Which operators carry a lower bound: one C–S σ bond and one S–H σ bond of [HC≡C···CH₃···SH]⁻ with C1 3.70 Å from C5 and 1.85 Å from S

The reacting complex [HC≡C···CH₃···SH]⁻, with C1 3.70 Å from C5 and 1.85 Å from S, in a straight line. Bond lengths in Å: S–H9 1.33. We keep 4 electrons in 4 localized RHF/6-31G* orbitals, and freeze the other 36. Filled in the mean field: 1 = σ(S–H9), 2 = σ(C1–S). Empty: 3 = σ*(C1–S), 4 = σ*(S–H9).

Let a_p and b_p remove an up and a down electron from orbital p, and E_pq = a_p†a_q + b_p†b_q. Then H = Σ h_pq E_pq + ½ Σ (pq|rs) (E_pq E_rs − δ_qr E_ps) is defined by these rounded integrals, with h_pq = h_qp and (pq|rs) = (qp|rs) = (rs|pq). Any others are set to zero. That can drop small repulsion integrals. With that and the rounding, this H is only a model of the active space. Energies are in millihartree.
h11 = −1930, h22 = −1847, h33 = −1096, h44 = −1153, h12 = −151, h13 = 58, h14 = −61, h23 = 102, h24 = −62, h34 = 16
(11|11) = 634, (11|22) = 357, (11|33) = 330, (11|44) = 547, (22|22) = 598, (22|33) = 513, (22|44) = 351, (33|33) = 503, (33|44) = 325, (44|44) = 526
(12|12) = 14, (13|13) = 13, (14|14) = 134, (23|23) = 126, (24|24) = 15, (34|34) = 13
(11|12) = 21, (11|13) = −11, (11|14) = −46, (11|23) = −67, (11|24) = 25, (11|34) = −16, (22|12) = 18, (22|13) = −26, (22|14) = 59, (22|23) = 20, (22|24) = 16, (22|34) = −13, (33|12) = 8, (33|13) = −18, (33|14) = 53, (33|23) = 55, (33|24) = 7, (33|34) = −6, (44|12) = 11, (44|13) = −4, (44|14) = −51, (44|23) = −66, (44|24) = 15, (44|34) = −7
(12|13) = −12, (12|14) = 3, (12|23) = −6, (12|24) = 12, (12|34) = −11, (13|14) = −5, (13|23) = −5, (13|24) = −10, (13|34) = 11, (14|23) = −25, (14|24) = −4, (14|34) = 6, (23|24) = −4, (23|34) = −3, (24|34) = −13

E₀ is the lowest energy of this finite-basis H for 4 electrons with total spin 0. ⟨H⟩ is linear in the moments γ_pq = ⟨E_pq⟩ and Γ(pq|rs) = ⟨E_pq E_rs⟩ − δ_qr γ_ps, the spin-free one- and two-electron reduced density matrices (RDMs). As H is real, we can take the state to be real, with γ_pq = γ_qp and Γ(pq|rs) = Γ(rs|pq) = Γ(qp|sr). Minimizing ⟨H⟩ over all values of the moments that meet a chosen set of necessary conditions is a semidefinite program, and gives a lower bound (the variational 2-RDM method, or bootstrap).

Our operators are the excitations E_pq, the triplet excitations M_pq = √6 b_p†a_q, the singlet pairs S_pq = b_q a_p + b_p a_q, the triplet pairs T_pq = √6 a_q a_p, the hole pairs S† and T†, and c_p = √2 a_p and c†. The square roots only clear fractions. Averaging a state over all directions of its spin leaves γ and Γ unchanged, so we always do so, for trial states too. Then γ and Γ determine the averages of our operators' products. Normal ordering gives
⟨E_pq†E_rs⟩ = δ_pr γ_qs + Γ(qp|rs)
⟨M_pq†M_rs⟩ = 3δ_pr γ_qs − Γ(qp|rs) − 2Γ(qs|rp)
⟨S_pq†S_rs⟩ = Γ(pr|qs) + Γ(ps|qr)
⟨T_pq†T_rs⟩ = Γ(pr|qs) − Γ(ps|qr)
For holes, add 2δ_pq w_rs + 2δ_rs w_pq − δ_ps w_rq − δ_rq w_ps to each Γ(pq|rs), where w = δ − γ.

The N-representability conditions that we impose are:
- Sum rules, two for the number of electrons and one for the total spin: R = Σ γ_pp − 4, R_pq = Σ_r Γ(pq|rr) − 3γ_pq and V_pq = Σ_r Γ(pr|rq) are zero.
- Box bounds: 0 ≤ γ_pp ≤ 2, 0 ≤ Γ(pp|qq) ≤ 4, and any other γ is within ±1 and Γ within ±2.
- ⟨A†A⟩ ≥ 0 for each single operator A above.
- The square O†O has ⟨O†O⟩ ≥ 0 for every real combination O of the operators in a chosen basis, so that their moment matrix ⟨A†B⟩ is positive semidefinite. It has a block for each type of operator, and the constant 1 counts as type E. Complete blocks give the P (S, T), Q (S†, T†) and G (E, M) conditions.

This H is small enough to diagonalize, so we do that first. To make a trial state, we take the main kets of the exact lowest state, and optimize and round their amplitudes. This trial state, which we don't normalize, gives an upper bound. In its kets, pq creates the singlet pair a_p†b_q† + a_q†b_p†, and pp creates a_p†b_p†.
ψ = 500|11 22⟩ − 49|11 33⟩ − 47|22 44⟩ − 6|12 33⟩ − 6|12 34⟩ − 5|12 44⟩ + 5|33 44⟩ − 4|11 44⟩ − 3|22 33⟩ + 2|14 23⟩
Its energy is U ≈ −4948.538, and its correlation energy, counted from its first ket, is 27. The orbitals hold 1.98, 1.98, 0.02 and 0.02 electrons. By the gap we mean U minus the lower bound, and by a gain or loss a rise or fall of the lower bound. We also use E₀ to judge our progress and decide when to stop.

We start with all 73 operators in the basis. The bound is then −4949.247, and the gap is 0.709. Adding the T1 and T2 conditions as well, ⟨O†O + OO†⟩ ≥ 0 for every cubic O, would leave 0.059. The question is which of our operators the bound needs, if we let the gap grow to a limit of about 4.6. Choices are made before rounding, and ties or very near ties are broken arbitrarily. Gains, losses and computed bounds follow from the rounded gaps, so a very small gain or loss shows as zero. Moments, matrix entries, weights and other diagnostics are each rounded from unrounded values, so they can disagree in the last digits, or show as zero when small. Numbers are computed in floating point unless they are called proved. Proved bounds are rounded outwards, and the windows between them come from the printed numbers, as do percentages. By the minimizer we mean the optimal moments, taken near their analytic centre if they aren't unique.

Leaving aside the smallest blocks:
block | operators | gap without it | gap with no other block
E | 17 | 15.48 | 26.59
M | 16 | 2.853 | 20.58
S | 10 | 1.163 | 500
S† | 10 | 1.521 | 358
T | 6 | 0.709 | 3647
T† | 6 | 0.709 | 3647

The dual solution is a certificate: it writes ⟨H⟩ as the bound plus nonnegative terms, such as weighted squares. A term's slack is its value in ψ, so the slacks add up to the gap and show where the bound, or ψ, falls short. In a tight certificate, an operator's square can therefore have a large weight only if the operator nearly annihilates ψ. A certificate's split into squares isn't unique, so squares that we quote in different places can come from different splits.

These are some of the certificate's main squares:
weight | operator | slack
358 | E14 − 0.12 E13 − 0.1 E23 − 0.15 + … | 0.03
352 | E22 + 0.98 E33 − 0.29 E21 − 2 + … | 0.27
317 | E23 − 0.12 E24 + 0.1 E32 − 0.06 E13 + … | 0.07
82 | M14 − 0.47 M22 − 0.46 M33 − 0.15 M23 + … | 0.07
67 | M23 − 0.69 M33 − 0.59 M22 − 0.1 M32 + … | 0.11
28 | S22† + 0.63 S11† − 0.3 S23† + 0.18 S14† + … | 0.02
24 | S44 + 0.34 S33 − 0.28 S34 + 0.22 S14 + … | 0.02
11 | S33 − 0.69 S34 + 0.17 S23 + 0.1 S22 + … | 0.01
Since E14 takes an electron from the nearly empty σ*(S–H9), it nearly annihilates ψ, and its square averages to only 0.019 there.
The sum E22 + E33 counts the electrons in σ(C1–S) and σ*(C1–S) together, and that number fluctuates much less than its parts: its variance is 0.00087 in ψ, against 0.039 for E22 alone.
To see why E23 and E32 go together, note that E23|11 33⟩ = E32|11 22⟩. These kets have amplitudes −49 and 500 in ψ, so they cancel in E23 + 0.098 E32. Its square averages to 0.0011 in ψ, against 0.020 for E23 alone.

Losses from leaving out sum rules instead: the R_pp → 0.000; the other R_pq → 0.000; the spin rules → 0.069; all but R → 0.142.

We first remove the whole of blocks T, c and c†, which leaves a gap of 0.709. We then try removing each operator in turn, and drop E11, M13, M34, M44, S13, S24, S12†, S13†, S24†, T12†, T13† and T34†, which add little. That leaves a gap of 0.719. From here we remove one operator at a time. Removing an operator is like adding an infinite ε to its diagonal entry in the moment matrix. As ε grows, the bound falls at the rate Z, the operator's diagonal entry in the certificate's Gram matrix. But Z shrinks as other operators take over, at first over the range r = −Z/(dZ/dε). So Zr is a rough guide to the loss. It is usually too low, and far too low if the others can't take over fully. One extra solve gives Z and r for every operator, from the interior-point solver's Hessian on the central path at a barrier weight of gap/200. The first time, we try every removal by solving again. After that we try the four with the least Zr, five at random, and those that lost least when last tried. We take the one that loses least, and the tables show it with a random sample of the others that we tried.

Next we remove S34†, which leaves a gap of 0.727.

With 46 operators left, the gap is 0.727. We try 9 removals, and show 5.
operator | Z | r | Zr | loss
E14 | 305 | 0.0040 | 1.2 | 2.49
E44 | 0.39 | 0.024 | 0.009 | 0.011
M11 | 24 | 0.0012 | 0.029 | 0.081
M24 | 1.5 | 0.0029 | 0.004 | 0.009
T24† | 0.46 | 0.027 | 0.012 | 0.013
We remove M24, which moves an electron from σ*(S–H9) to σ(C1–S) and flips its spin.
The new minimizer has Γ(14|24) = 0.011 (0.019 in ψ; coefficient −8 in ⟨H⟩, counting every term with this moment) and Γ(14|14) = −0.191 (−0.186 in ψ; coefficient 134 in ⟨H⟩). For A = M14, B = M24 and C = M41,
⟨A†A⟩ = 3γ44 − 2Γ(11|44) − Γ(14|41) = 0.0570
⟨A†B⟩ = −2Γ(12|44) − Γ(14|42) = −0.0085, ⟨B†B⟩ = 3γ44 − 2Γ(22|44) − Γ(24|42) = 0.0060
⟨A†C⟩ = −3Γ(14|14) = 0.574, ⟨B†C⟩ = −3Γ(14|24) = −0.034, ⟨C†C⟩ = 3γ11 − 2Γ(11|44) − Γ(14|41) = 5.94
So O = A + 0.7B − 0.1C has ⟨O†O⟩ = −0.0026, against 0.0029 in ψ.

Next we remove T24†, which leaves a gap of 0.746.

With 44 operators left, the gap is 0.746. We try 10 removals, and show 6.
operator | Z | r | Zr | loss
E44 | 0.52 | 0.025 | 0.013 | 0.021
M21 | 0.55 | 0.066 | 0.036 | 0.087
M43 | 0.27 | 0.045 | 0.012 | 0.020
S14 | 16 | 0.00074 | 0.012 | 0.066
S33 | 29 | 0.00072 | 0.021 | 0.524
S23† | 13 | 0.00060 | 0.008 | 0.041
We remove M43, which moves an electron from σ*(C1–S) to σ*(S–H9) and flips its spin.
The new minimizer has Γ(33|33) = 0.0206 (0.0197 in ψ) and Γ(23|32) = 0.0001 (−0.0004 in ψ; coefficient 126 in ⟨H⟩). For A = M33, B = M22, C = M21 and D = M43,
⟨A†A⟩ = 3γ33 − 3Γ(33|33) = 0.001163
⟨A†B⟩ = −Γ(22|33) − 2Γ(23|32) = −0.000925, ⟨B†B⟩ = 3γ22 − 3Γ(22|22) = 0.00190
⟨A†C⟩ = −Γ(12|33) − 2Γ(13|32) = −0.00035, ⟨B†C⟩ = 3γ12 − 3Γ(12|22) = 0.00703, ⟨C†C⟩ = 3γ11 − 2Γ(11|22) − Γ(12|21) = 0.0574
⟨A†D⟩ = −3Γ(33|34) = −0.00522, ⟨B†D⟩ = −Γ(22|34) − 2Γ(23|42) = −0.00049, ⟨C†D⟩ = −Γ(12|43) − 2Γ(13|42) = −0.0008, ⟨D†D⟩ = 3γ33 − 2Γ(33|44) − Γ(34|43) = 0.0574
So O = A + 0.8B − 0.1C + 0.1D has ⟨O†O⟩ = −0.00011, against 0.0033 in ψ.

With 43 operators left, the gap is 0.766. We try 10 removals, and show 8.
operator | Z | r | Zr | loss
E13 | 13 | 0.0014 | 0.018 | 0.877
E42 | 0.022 | 1.0 | 0.022 | 0.040
E44 | 0.57 | 0.025 | 0.014 | 0.021
M33 | 40 | 0.0039 | 0.16 | 0.190
S12 | 0.046 | 0.48 | 0.022 | 0.022
S14 | 17 | 0.00075 | 0.013 | 0.060
S14† | 16 | 0.00046 | 0.007 | 0.019
S23† | 13 | 0.00059 | 0.008 | 0.038
We remove S14†, which puts a singlet pair into σ(S–H9) and σ*(S–H9).
The new minimizer has Γ(12|42) = −0.0018 (0.0000 in ψ; coefficient 24 in ⟨H⟩). For A = S14†, B = S22† and C = S33†,
⟨A†A⟩ = 2 − γ11 − γ44 + Γ(11|44) + Γ(14|41) = 0.0008
⟨A†B⟩ = 2Γ(12|42) = −0.0036, ⟨B†B⟩ = 4 − 4γ22 + 2Γ(22|22) = 0.0411
⟨A†C⟩ = 2Γ(13|43) = 0.000, ⟨B†C⟩ = 2Γ(23|23) = −0.397, ⟨C†C⟩ = 4 − 4γ33 + 2Γ(33|33) = 3.96
So O = A + 0.9B + 0.1C has ⟨O†O⟩ = −0.0042, against 0.0019 in ψ.

With 42 operators left, the gap is 0.785. We try 12 removals, and show 7.
operator | Z | r | Zr | loss
E34 | 11 | 0.029 | 0.32 | 0.681
E42 | 0.030 | 1.1 | 0.033 | 0.066
E44 | 0.63 | 0.027 | 0.017 | 0.050
M12 | 0.63 | 0.067 | 0.042 | 0.088
S12 | 0.031 | 0.48 | 0.015 | 0.018
S33 | 21 | 0.00094 | 0.020 | 0.684
S23† | 4.4 | 0.0017 | 0.007 | 0.061
We remove S12, which takes a singlet pair from σ(S–H9) and σ(C1–S).
The new minimizer has Γ(34|43) = −0.0011 (0.0005 in ψ; coefficient 13 in ⟨H⟩). For A = S34, B = S14 and C = S12,
⟨A†A⟩ = Γ(33|44) + Γ(34|43) = 0.00170
⟨A†B⟩ = Γ(13|44) + Γ(14|43) = −0.0008, ⟨B†B⟩ = Γ(11|44) + Γ(14|41) = 0.0010
⟨A†C⟩ = Γ(13|24) + Γ(14|23) = 0.063, ⟨B†C⟩ = Γ(11|24) + Γ(12|41) = −0.006, ⟨C†C⟩ = Γ(11|22) + Γ(12|21) = 1.96
So O = A + 0.4B − 0.03C has ⟨O†O⟩ = −0.00065, against 0.00035 in ψ.

With 41 operators left, the gap is 0.803. We try 9 removals, and show 6.
operator | Z | r | Zr | loss
E44 | 0.69 | 0.026 | 0.018 | 0.048
M12 | 0.62 | 0.068 | 0.042 | 0.090
M42 | 0.0083 | 4.5 | 0.037 | 0.052
S11† | 27 | 0.0014 | 0.038 | 0.749
S23† | 4.5 | 0.0017 | 0.008 | 0.053
T14† | 34 | 0.0029 | 0.10 | 0.099
We remove E44, which counts the electrons in σ*(S–H9).
The new minimizer has Γ(23|23) = −0.199 (−0.194 in ψ; coefficient 126 in ⟨H⟩) and Γ(23|44) = −0.004 (0.000 in ψ; coefficient −132 in ⟨H⟩). For A = E23, B = E14, C = E32 and D = E44,
⟨A†A⟩ = γ33 + Γ(23|32) = 0.02122
⟨A†B⟩ = Γ(14|32) = −0.00827, ⟨B†B⟩ = γ44 + Γ(14|41) = 0.0195
⟨A†C⟩ = Γ(23|23) = −0.19907, ⟨B†C⟩ = Γ(14|23) = 0.0419, ⟨C†C⟩ = γ22 + Γ(23|32) = 1.979
⟨A†D⟩ = Γ(23|44) = −0.00389, ⟨B†D⟩ = Γ(14|44) = −0.0002, ⟨C†D⟩ = Γ(23|44) = −0.0039, ⟨D†D⟩ = γ44 + Γ(44|44) = 0.039
So O = A + 0.2B + 0.1C + 0.1D has ⟨O†O⟩ = −0.00013, against 0.00077 in ψ.

With 40 operators left, the gap is 0.851. We try 10 removals, and show 6.
operator | Z | r | Zr | loss
E13 | 17 | 0.0012 | 0.020 | 1.122
M11 | 17 | 0.0017 | 0.029 | 0.448
M23 | 85 | 0.0062 | 0.53 | 0.714
M31 | 0.010 | 4.4 | 0.044 | 0.057
M42 | 0.0085 | 4.3 | 0.037 | 0.048
S23† | 3.8 | 0.0016 | 0.006 | 0.030
We remove S23†, which puts a singlet pair into σ(C1–S) and σ*(C1–S).
The new minimizer has Γ(12|13) = 0.0026 (0.0000 in ψ; coefficient −24 in ⟨H⟩). For A = S11†, B = S23† and C = S44†,
⟨A†A⟩ = 4 − 4γ11 + 2Γ(11|11) = 0.037
⟨A†B⟩ = 2Γ(12|13) = 0.0052, ⟨B†B⟩ = 2 − γ22 − γ33 + Γ(22|33) + Γ(23|32) = 0.001
⟨A†C⟩ = 2Γ(14|14) = −0.383, ⟨B†C⟩ = 2Γ(24|34) = −0.001, ⟨C†C⟩ = 4 − 4γ44 + 2Γ(44|44) = 3.96
So O = A − 0.9B + 0.1C has ⟨O†O⟩ = −0.0084, against 0.0012 in ψ.

Next we remove M31, which leaves a gap of 0.933.

With 38 operators left, the gap is 0.933. We try 10 removals, and show 8.
operator | Z | r | Zr | loss
1 | 1306 | 0.0033 | 4.3 | 3.94
E12 | 35 | 0.046 | 1.6 | 2.12
E42 | 0.033 | 1.2 | 0.040 | 0.085
M11 | 19 | 0.0015 | 0.029 | 4.07
M42 | 0.0075 | 4.4 | 0.033 | 0.045
S11 | 0.16 | 0.33 | 0.053 | 0.334
S14 | 32 | 0.0021 | 0.067 | 0.156
S11† | 34 | 0.0012 | 0.041 | 0.689
We remove M42, which moves an electron from σ(C1–S) to σ*(S–H9) and flips its spin.
The new minimizer has Γ(14|14) = −0.192 (−0.186 in ψ; coefficient 134 in ⟨H⟩). For A = M14, B = M41, C = M32 and D = M42,
⟨A†A⟩ = 3γ44 − 2Γ(11|44) − Γ(14|41) = 0.05721
⟨A†B⟩ = −3Γ(14|14) = 0.5758, ⟨B†B⟩ = 3γ11 − 2Γ(11|44) − Γ(14|41) = 5.938
⟨A†C⟩ = −2Γ(13|24) − Γ(14|23) = −0.0902, ⟨B†C⟩ = −2Γ(12|34) − Γ(14|32) = −0.018, ⟨C†C⟩ = 3γ22 − 2Γ(22|33) − Γ(23|32) = 5.93
⟨A†D⟩ = −3Γ(14|24) = −0.048, ⟨B†D⟩ = 3γ12 − 2Γ(12|44) − Γ(14|42) = 0.01, ⟨C†D⟩ = −2Γ(22|34) − Γ(23|42) = 0.00, ⟨D†D⟩ = 3γ22 − 2Γ(22|44) − Γ(24|42) = 5.88
So O = A − 0.1B + 0.015C + 0.008D has ⟨O†O⟩ = −0.00030, against 0.00034 in ψ.

With 37 operators left, the gap is 0.978. We try 12 removals, and show 8.
operator | Z | r | Zr | loss
E31 | 0.065 | 2.7 | 0.18 | 0.298
M11 | 13 | 0.0016 | 0.021 | 4.05
M21 | 1.0 | 0.058 | 0.058 | 0.111
S11 | 0.16 | 0.33 | 0.053 | 0.328
S44 | 16 | 0.0034 | 0.054 | 0.863
S11† | 41 | 0.0013 | 0.053 | 0.678
T14† | 32 | 0.0027 | 0.086 | 0.085
T23† | 16 | 0.0035 | 0.056 | 0.085
We remove T14†, which puts a triplet pair into σ(S–H9) and σ*(S–H9).
The new minimizer has γ44 = 0.0200 (0.0189 in ψ) and Γ(12|43) = 0.0023 (0.0008 in ψ; coefficient −22 in ⟨H⟩). For A = T14† and B = T23†,
⟨A†A⟩ = 6 − 3γ11 − 3γ44 + Γ(11|44) − Γ(14|41) = 0
⟨A†B⟩ = Γ(12|43) − Γ(13|42) = 0.0036, ⟨B†B⟩ = 6 − 3γ22 − 3γ33 + Γ(22|33) − Γ(23|32) = 0.002
So O = A − 0.7B has ⟨O†O⟩ = −0.0041, against 0.0014 in ψ.

Next we remove these, with the gap after each: T23† → 1.063; M21 → 1.171.

With 34 operators left, the gap is 1.171. We try 10 removals, and show 8.
operator | Z | r | Zr | loss
E24 | 30 | 0.0072 | 0.22 | 2.41
E31 | 0.073 | 3.2 | 0.23 | 0.421
E41 | 3.1 | 0.70 | 2.2 | 6.23
M11 | 15 | 0.0022 | 0.033 | 4.18
M12 | 0.31 | 0.051 | 0.016 | 0.047
M22 | 59 | 0.0079 | 0.47 | 0.286
S11 | 0.14 | 0.35 | 0.049 | 0.295
S44 | 13 | 0.0038 | 0.049 | 0.812
We remove M12, which moves an electron from σ(C1–S) to σ(S–H9) and flips its spin. That makes the constant matter more: its loss rises from 11.15 to 152.5.
The new minimizer has Γ(11|12) = −0.021 (0.002 in ψ; coefficient 42 in ⟨H⟩), γ11 = 1.981, γ12 = 0.008, γ22 = 1.977, Γ(11|11) = 1.980, Γ(11|22) = 3.92 and Γ(12|21) = −1.96. For O = M11 − 0.7 M12,
⟨O†O⟩ = [3γ11 − 3Γ(11|11)] + 0.49[3γ22 − 2Γ(11|22) − Γ(12|21)] − 1.4[3γ12 − 3Γ(11|12)] = 0.003 + 0.025 − 0.122 = −0.094, against 0.021 in ψ.

Next we remove these, with the gap after each: S11 → 1.507; S22 → 1.782; M22 → 1.961.

With 30 operators left, the gap is 1.961. We try 11 removals, and show 6.
operator | Z | r | Zr | loss
E32 | 3.2 | 0.90 | 2.9 | 7.79
E43 | 13 | 0.050 | 0.65 | 2.61
M23 | 100 | 0.041 | 4.1 | 3.15
M32 | 1.2 | 2.5 | 3.0 | 3.26
M33 | 12 | 0.0093 | 0.11 | 0.407
S33 | 1.4 | 0.079 | 0.11 | 0.256
We remove S33, which takes a singlet pair from σ*(C1–S).
The new minimizer has Γ(33|34) = 0.014 (0.001 in ψ; coefficient −12 in ⟨H⟩), Γ(33|33) = 0.023, Γ(33|44) = 0.003 and Γ(34|43) = −0.002. For O = S34 − 0.5 S33,
⟨O†O⟩ = [Γ(33|44) + Γ(34|43)] + 0.5Γ(33|33) − 2Γ(33|34) = 0.0010 + 0.0115 − 0.0280 = −0.0155, against 0.010 in ψ.

With 29 operators left, the gap is 2.217. We try 10 removals, and show 8.
operator | Z | r | Zr | loss
E21 | 56 | 0.13 | 7.3 | 54.3
E31 | 0.092 | 2.7 | 0.25 | 0.406
E32 | 3.3 | 0.89 | 2.9 | 7.98
E34 | 14 | 0.025 | 0.35 | 21.09
M11 | 13 | 0.0066 | 0.086 | 4.21
M33 | 12 | 0.0085 | 0.10 | 0.368
S23 | 23 | 0.0066 | 0.15 | 0.381
S44 | 0.46 | 0.056 | 0.026 | 0.052
We remove S44, which takes a singlet pair from σ*(S–H9). That makes E22 matter more: its loss rises from 94.3 to 165.2.
The new minimizer has Γ(34|44) = 0.018 (0.001 in ψ; coefficient −14 in ⟨H⟩), Γ(33|44) = 0.004, Γ(34|43) = −0.002 and Γ(44|44) = 0.021. For O = S34 − 0.6 S44,
⟨O†O⟩ = [Γ(33|44) + Γ(34|43)] + 0.72Γ(44|44) − 2.4Γ(34|44) = 0.002 + 0.015 − 0.043 = −0.026, against 0.013 in ψ.

With 28 operators left, the gap is 2.269. We try 10 removals, and show 5.
operator | Z | r | Zr | loss
E31 | 0.11 | 2.5 | 0.28 | 0.430
M11 | 13 | 0.0075 | 0.10 | 24.25
M33 | 13 | 0.0093 | 0.12 | 0.436
S14 | 16 | 0.0078 | 0.12 | 0.362
S23 | 18 | 0.0048 | 0.086 | 0.330
We remove S23, which takes a singlet pair from σ(C1–S) and σ*(C1–S).
The new minimizer has Γ(24|33) = 0.010 (0.000 in ψ; coefficient 14 in ⟨H⟩), Γ(22|33) = 0.001, Γ(23|32) = 0.001, Γ(23|34) = 0.001, Γ(33|44) = 0.005 and Γ(34|43) = −0.004. For O = S23 − S34,
⟨O†O⟩ = [Γ(22|33) + Γ(23|32)] + [Γ(33|44) + Γ(34|43)] − 2[Γ(23|34) + Γ(24|33)] = 0.0020 + 0.0010 − 0.0220 = −0.0190, against 0.0029 in ψ.

With 27 operators left, the gap is 2.599. We try 12 removals, and show 6.
operator | Z | r | Zr | loss
E13 | 24 | 0.0036 | 0.086 | 91.9
E31 | 0.13 | 3.5 | 0.46 | 0.75
E41 | 3.5 | 1.0 | 3.5 | 7.79
E42 | 0.095 | 2.7 | 0.26 | 0.46
M41 | 0.90 | 1.4 | 1.3 | 1.99
S14 | 17 | 0.010 | 0.17 | 0.305
We remove S14, which takes a singlet pair from σ(S–H9) and σ*(S–H9).
The new minimizer has Γ(13|44) = −0.017 (0.000 in ψ; coefficient −8 in ⟨H⟩), Γ(11|44) = 0.005, Γ(14|41) = −0.001, Γ(14|43) = −0.003, Γ(33|44) = 0.006 and Γ(34|43) = −0.005. For O = S34 + 0.9 S14,
⟨O†O⟩ = [Γ(33|44) + Γ(34|43)] + 0.81[Γ(11|44) + Γ(14|41)] + 1.8[Γ(13|44) + Γ(14|43)] = 0.001 + 0.003 − 0.036 = −0.032, against 0.0026 in ψ.

Next we remove these, with the gap after each: S34 → 2.904; M33 → 3.17; E31 → 3.61.

With 23 operators left, the gap is 3.61. We try 10 removals, and show 8.
operator | Z | r | Zr | loss
E14 | 274 | 0.023 | 6.3 | 140.4
E34 | 28 | 0.013 | 0.36 | 68.3
E41 | 3.7 | 1.1 | 4.1 | 28.0
E42 | 0.11 | 2.7 | 0.30 | 0.67
E43 | 7.5 | 0.012 | 0.090 | 27.1
M11 | 7.5 | 0.0037 | 0.028 | 23.96
M41 | 1.0 | 2.3 | 2.3 | 2.23
S44† | 0.45 | 1.0 | 0.45 | 2.01
We remove E42, which moves an electron from σ(C1–S) to σ*(S–H9). That makes E41 matter more: its loss rises from 28.0 to 43.7.
The new minimizer has Γ(14|24) = 0.08 (0.02 in ψ; coefficient −8 in ⟨H⟩) and Γ(14|14) = −0.202 (−0.186 in ψ; coefficient 134 in ⟨H⟩). For A = E14, B = E23, C = E41 and D = E42,
⟨A†A⟩ = γ44 + Γ(14|41) = 0.0226
⟨A†B⟩ = Γ(14|32) = −0.0097, ⟨B†B⟩ = γ33 + Γ(23|32) = 0.025
⟨A†C⟩ = Γ(14|14) = −0.202, ⟨B†C⟩ = Γ(14|23) = 0.049, ⟨C†C⟩ = γ11 + Γ(14|41) = 1.98
⟨A†D⟩ = Γ(14|24) = 0.075, ⟨B†D⟩ = Γ(23|24) = 0.076, ⟨C†D⟩ = γ12 + Γ(14|42) = 0.00, ⟨D†D⟩ = γ22 + Γ(24|42) = 1.96
So O = A + 0.3B + 0.1C − 0.05D has ⟨O†O⟩ = −0.0035, against 0.0037 in ψ.

Every removal that we try now would take the gap past our limit, so we stop. A check of all the removals shows that the cheapest, of M23, would raise it to 6.55. We end with these 22 operators, for which the bound is −4952.82 and the gap is 4.28:
Block E: all but E11, E31, E42 and E44
Block M: M11, M14, M23, M32, M41
Block S†: S11†, S22†, S33†, S44†

Losses don't add. Two operators that can stand in for each other lose more together than the sum, and two that need each other lose less. We try a random 40 of the 166 pairs that share an orbital or a block. These are the three that lose most relative to the sum, the two that lose least, and three more at random:
A | B | without A | without B | without both
E12 | E24 | 104.4 | 355 | 392
E13 | E21 | 403 | 102.6 | 435
E21 | E34 | 102.6 | 70.8 | 220.3
E21 | M14 | 102.6 | 2.99 | 107.9
E32 | E41 | 45.2 | 43.7 | 167.6
E33 | M32 | 399 | 4.26 | 401
M14 | M23 | 2.99 | 2.27 | 43.5
M14 | M41 | 2.99 | 3.31 | 61.5

For comparison, a greedy search upwards from an empty basis picks these, with the gap after each: M14 and M22 → 3361; M23 → 2907; M33 → 1953; M41 → 1644; M32 → 1420; M13 → 1231; M12, M21, M34 and M43 → 439; M24 → 180.7; M42 → 80.2; M31 → 47.6; M11 → 20.58; E14, E23, E32 and E41 → 14.99; S11† and S44† → 10.73; S33† → 9.68.

For a proof in whole numbers, we take the conditions that we chose, and leave out operators or split blocks wherever that loses little. We then search for whole numbers near their sum-of-squares certificate for 20⟨H⟩, by lattice reduction and simulated annealing, having found nothing good enough for 4⟨H⟩ or 10⟨H⟩. Each Gram matrix Z below is given by its lower triangle. It is positive semidefinite, since in Gaussian elimination every pivot is positive, and so Σ Z_AB ⟨A†B⟩ ≥ 0.

1: 27042
E33: −13716 7190
E22: −13511 6845 6751
E23: −3268 2227 1601 6300
E14: −4064 1933 2029 −710 5074
E13: 878 −140 −440 −300 −280 2173
E21: 4944 −2460 −2475 36 36 −240 1528
E24: −10 −360 20 −260 −280 −200 240 1505
E12: −4829 2400 2415 −110 260 −161 −938 240 1248
E34: −240 14 123 −77 254 220 −452 −221 −196 637
E43: 126 6 −63 150 87 220 −24 −260 −248 112 245
E32: −324 232 158 721 −179 −100 −10 −80 −16 −10 17 90
E41: −342 147 171 −221 546 −100 0 −80 24 33 6 −30 68
Pivots: 27042, 233, 0.23, 3833, 3860, 1328, 283, 159, 104, 15, 15, 0.14, 0.002

M14: 2124
M23: −232 1052
M11: −38 20 515
M41: −220 38 5 23
M32: 62 −123 0 −8 15
Pivots: 2124, 1027, 514, 0.02, 0.02

S22†: 730
S11†: 539 505
S33†: 85 65 10
S44†: 75 67 9 9
Pivots: 730, 107, 0.06, 0.02

Single squares, with |O|² = O†O: 934|M44|²
Sum rules: −16746 R + 7678 R11 + 440 R12 − 160 R13 − 2040 R14 − 538 R22 − 2640 R23 + 1000 R24 − 1078 R33 − 640 R34 + 7556 R44 − 803 V11 + 400 V12 − 280 V13 − 1693 V22 − 78 V23 − 400 V24 − 1110 V33 + 360 V34 + 488 V44
Subtract the averages of all these from 20⟨H⟩. For example, these coefficients of 20⟨H⟩ split as follows:
γ12: −6040 = −4720 (E) − 1320 (sum rules)
Γ(12|21): 280 = 2776 (E) − 2496 (sum rules)
Γ(14|14): 2680 = 1092 (E) + 1320 (M) + 268 (S†)
Γ(14|23): −1000 = −800 (E) − 200 (M)
Γ(23|23): 2520 = 1442 (E) + 738 (M) + 340 (S†)
The remainder is −99042 − 10γ11 + 2Γ(11|14) + 320Γ(22|33) + 2Γ(22|44) + 8Γ(33|33) + 22Γ(33|44), which by the box bounds is at least −99066.
So E₀ ≥ −99066/20. The computed bound was −4952.82, so this shorter proof gives up 0.48.

With the trial state, we have proved −4953.30 ≤ E₀ ≤ −4948.53, a window of 4.77, or 18% of ψ's correlation energy. Our earlier diagonalization gave E₀ ≈ −4948.60, so the lower bound is off by 4.70 and the upper by 0.07.